H in a trap and in an electric field of 8: a short moment bootstrap, with its complete proof

An electron moves at distance r from a nucleus of charge 1 fixed at the origin. A harmonic trap of frequency 3 is centred on the origin. An electric field of 8 is parallel to z. E is the ground-state energy. In atomic units
  H = −∇²/2 + V, with V = −1/r + 8z + 9r²/2.
A large variational calculation gives a computed E, which guides the searches but is not used in the proofs. The task is to bound E from both sides without a basis set, by a proof that can be checked by hand.

The configurations are |z| ≤ r. The lowest state is unique and has no nodes, so it is a function of r and z. With Δ = ∇²,
  |∇r|² = 1, |∇z|² = 1, ∇r·∇z = z/r, Δr = 2/r, Δz = 0.

Let ψ be the lowest state, ⟨X⟩ the mean of X with weight |ψ|², and g = ∇ ln ψ. For any function f, ⟨f(H − E)⟩ = 0, which after integrating by parts reads
  ⟨f|g|²/2 + f(V − E) − Δf/4⟩ = 0.
For any vector field Y, integrating by parts gives
  ⟨Y·g + div Y/2⟩ = 0,
where div(h∇v) = ∇h·∇v + hΔv. Here Y and ∇f must stay bounded near the charges, have no jumps, and grow at most like a power, so that no boundary term is left. The bootstrap keeps a few of these identities, forgets that they come from a wave function, and allows any probability distribution of the configuration and of g that satisfies them. The bound is the lowest energy of any allowed distribution. An identity that this distribution already satisfies can't improve it alone. One that it violates may not either, if other distributions tie with it. To prove a bound, add the identities with multipliers, so that f and Y become sums, and κ multiplies the virial theorem, ⟨|g|²/2 − V′/2⟩ = 0, where V′ is the derivative of V with respect to a dilation, which multiplies each term by its degree in length. Completing the square in g gives
  ⟨f(V − E) − κV′/2 − Δf/4 + div Y/2 − |Y|²/(2(f + κ))⟩ ≤ 0, provided that f ≥ 0 and f + κ ≥ 0.
So if the function in these brackets is nowhere negative with E₀ in place of E, then (E − E₀)⟨f⟩ ≥ 0, and E ≥ E₀. “Proved” means that this was verified rigorously for all configurations by Bernstein subdivision. Proved bounds are rounded outwards. Limits are for ε → 0⁺, and a vanishing probability can still add to a mean that is large there. The distributions are rounded, so they meet even the kept identities only to within about 3% of their terms.

Each round scans a list of 18 simple identities for single additions, taking each f with its matching Y. It also looks for groups, by adding all the identities up to some degree and, if they gain, dropping the least useful in turn. It sets aside additions that gain too little, are numerically doubtful, or would bring more than 6 new identities or 9 in all. Of the rest it keeps the one with the largest estimate of ln(old gap/new gap)/(n + 1), even if another has a better bound. Here n is the number of identities added, and the gap is to the computed E. Any other additions shown are picked afterwards, and only if their bounds are worse and don't nearly tie.

Start with (1) and (2):
  (1) f = 1: ⟨|g|²⟩/2 − ⟨1/r⟩ + 8⟨z⟩ + 9⟨r²⟩/2 − E = 0.
  (2) Y = ∇r: ⟨∇r·g⟩ + ⟨1/r⟩ = 0.
With f = 1 and Y = ∇r, E ≥ −4.1 is proved.

Round 1. Some of the candidate identities:
  (3) Y = ∇z: ⟨∇z·g⟩ = 0.
  (4) Y = z∇z: ⟨z∇z·g⟩ + 1/2 = 0.
  (5) Y = r∇r: ⟨r∇r·g⟩ + 3/2 = 0.
  (6) f = z: ⟨z|g|²⟩/2 − ⟨z/r⟩ + 8⟨z²⟩ + 9⟨r²z⟩/2 − E⟨z⟩ = 0.
  (7) Y = z∇r: ⟨z∇r·g⟩ + 3⟨z/r⟩/2 = 0.
Adding identities to those kept so far would give (computed):
  (3), (4) and (5): E ≥ −0.7
  (6) and (7): E ≥ −3.9
  (5): E ≥ −3.9
  (3): E ≥ −2.2
  (4): E ≥ −2.9
Keep (3), (4) and (5). Leaving one of them out would give, for example (computed):
  (3) and (4) alone: E ≥ −1.9
  (3) and (5) alone: E ≥ −1.1
With none left out, the optimum is near f = 1 and Y = (1.07 + 2.24r)∇r + (2.01 − 0.439z)∇z.
The search goes on, and adds identities in three more rounds. A short proof is then sought for each round in turn, from the last back, and this is the latest round that gives one. The best bound proved along the way, by Bernstein subdivision, is E ≥ −0.318, with f = 1 + 0.23r², Y = (1.176 + 1.1r + 2r²)∇r + (1.705 + 1.4r − 0.092z)∇z and κ = 0.09.

No short proof is found for E₀ = −0.8, so settle for E₀ = −0.9. Try larger and larger scales for the multipliers, rounding them to whole numbers one at a time and optimizing the rest again. The shortest proof found has f = 7 and Y = (8 + 16r)∇r + (14 − 3z)∇z. Then
  Δf = 0
  div Y = 16/r + 45
  |Y|² = (8 + 16r)² + (14 − 3z)² + 2z(14 − 3z)(8 + 16r)/r
  U = f(V − E₀) − Δf/4 + div Y/2 = 1/r + 28.8 + 56z + 31.5r²
No term of f is negative, so it remains to show that 2fU ≥ |Y|². Multiply by D = 5r, which is positive:
  2DU = 10 + 288r + 560rz + 315r³
  D|Y|² = 1300r + 1120z + 1280r² + 1820rz − 240z² + 1280r³ − 435rz²
  N = D(2fU − |Y|²) = 70 + 716r − 1120z − 1280r² + 2100rz + 240z² + 925r³ + 435rz²
Put z = r − 2rv, with r ≥ 0 and 0 ≤ v ≤ 1. Then
  N = 70 − 404r + 1060r² + 2240rv + 1360r³ − 5160r²v − 1740r³v + 960r²v² + 1740r³v²
    Its terms come closest to cancelling near r = 1.2, v = 0.89, so try simple squares, including some that are small there, and choose among them by linear programming:
    = 64rv(5 − 4r)² + 17(2 − 7r + 6rv)² + 35r³(6 − 7v)² + 10r(1 − r)²(7 + 23v) + r²(1 − v)²(364 + 27r + 8v) + 2r²(1 − v²)(r + 4v) + 2 + 2r + 3r² + 2rv + r³
In the final forms, every term is a product of squares and of factors that are nonnegative in the allowed ranges, so N ≥ 0 everywhere, and E ≥ −0.9.

For an upper bound, try ψ = P exp(−S), with S = αr and P a polynomial. With the parameters optimized (computed), a constant polynomial gives 2.776. Add up to three more terms, one at a time, for as long as each closes at least 5% of the gap to the computed E and leaves the working short.
For the first of them, eight candidates are tried. The best, and a few of those that do clearly worse, would give:
  r: 2.439
  r²z: 2.384
  r²: 2.411
  z: 1.098
Keep z.
The other seven are tried for the next term, and are listed in the same way:
  r²z: 0.899
  r³: 1.096
  z²: 0.542
  rz²: 0.903
Keep z².
The other six are tried for the next term, and are listed in the same way:
  rz²: 0.305
  r²: 0.527
  r²z: 0.477
Keep rz².

Take S = 5r/2 and P = 3 − 8z + 11z² − 4rz². By the variational principle E ≤ ⟨WP² + |∇P|²/2⟩/⟨P²⟩, where ⟨X⟩ is now the mean of X with weight exp(−2S). Here
  W = V + ΔS/2 − |∇S|²/2 = 3/(2r) − 25/8 + 8z + 9r²/2
  P² = 9 − 48z + 130z² − 24rz² − 176z³ + 64rz³ + 121z⁴ − 88rz⁴ + 16r²z⁴
  |∇P|²/2 = 32 − 176z + 64rz + 32z³/r + 242z² − 176rz² − 88z⁴/r + 32r²z² + 40z⁴
Averaged over directions, z → 0, z² → r²/3, z³ → 0, z⁴ → r⁴/5 and z⁵ → 0. The radial integral has the weight r², with r from 0 to ∞. Every integrand is then a polynomial times an exponential, and ∫rⁿ exp(−kr) = n!/kⁿ⁺¹.
With the exact means, ⟨P²⟩ ≈ 29.84 and ⟨WP² + |∇P|²/2⟩ ≈ 9.827, which proves E ≤ 0.330.

Together, −0.9 ≤ E ≤ 0.330, a window of 1.23.